30 electrons in a two-dimensional parabolic dot

N = 30 electrons have H = Σ½(pᵢ² + rᵢ²) + ΣV(rᵢⱼ) on ℝ², in oscillator units, with V = 1/r for each of 435 pair distances r. The ratio of the oscillator length to the effective Bohr radius is thus 1. E is the ground-state energy.

Bounds are rounded outwards (lower ones down, upper ones up), and the constants in the tangent and Onsager bounds in the safe direction. Gaps come from the printed numbers.

Filling shells gives 2 × 1 + 4 × 2 + 6 × 3 + 8 × 4 + 10 × 5 = 110 for V = 0, of which 109 is internal. Keeping fractions x of the internal kinetic energy and y of the trap leaves 109√(xy).

Tangent: convexity in r² gives 1/r ≥ 3/(2 × 3.6) − r²/(2 × 3.6³). Over 435 pairs that uses 30 × 1/3.6³ ≤ 0.64301 of the trap, so E ≥ 1 + 109√0.35699 + 652.5/3.6, at least 247.37.

Pairs: give them 0.1 of the kinetic energy and 0.7 of the trap, as 0.2p²/30 + 0.7r²/60 + 1/r each. Its levels are certified to be at least 0.4438 if even and 0.4444 if odd, and the Young diagram [2¹⁵] allows the most even pairs, (435 − 195)/2 = 120. So E ≥ 1 + 109√(0.9 × 0.3) + 120 × 0.4438 + 315 × 0.4444 ≥ 250.88. Giving them everything, as Hall and Post do, yields 238.19.

Onsager: centre a countercharge 30 on the centre of mass, ρ = 0, with surface density ∝ √(4.65² − ρ²). In the plane its potential is at least 22.5π(1 − ρ²/43.245)/4.65, and its self-energy is 270π/4.65. Spreading each electron on a sphere of radius 4.65/√90 costs at most √90/4.65. As field energy is positive, ΣV + 0.70303 × ½Σρᵢ² ≥ 1 × (273.622 − 61.206) up to rounding, so E ≥ 1 + 109√0.29697 + 212.416, at least 272.81.

From above, take the closed-shell determinant at internal frequency Ω. By relative quanta q, with 1/r in units of √(πΩ/2):
q | pairs | ⟨1/r⟩ | product
0 | 4215/128 | 1 | 32.930
1 | 495/4 | 1/2 | 61.875
2 | 675/16 | 1/2 | 21.094
3 | 1755/16 | 3/8 | 41.133
4 | 1875/64 | 3/8 | 10.986
5 | 495/8 | 5/16 | 19.336
6 | 105/8 | 5/16 | 4.102
7 | 315/16 | 35/128 | 5.383
8 | 315/128 | 35/128 | 0.673
The sum is 197.512, so the energy is 1 + 54.5(Ω + 1/Ω) + 247.545√Ω, and Ω = 0.48 gives E ≤ 312.21.

Relative to the shift 312.21 − 110, the gaps are 32% for the tangent, 30% for pairs and 19% for Onsager, so 272.81 ≤ E ≤ 312.21.

For other N:
N | free | tangent point | tangent bound | radius | Onsager | Ω | upper
15 | 40 | 2.95 | 79.53 | 3.9 | 81.55 | 0.54 | 98.10
29 | 105 | 3.55 | 234.23 | 4.6 | 257.43 | 0.49 | 295.24
31 | 116 | 3.6 | 261.36 | 4.7 | 289.06 | 0.48 | 330.16
60 | 312 | 4.4 | 773.50 | 5.7 | 903.93 | 0.44 | 996.32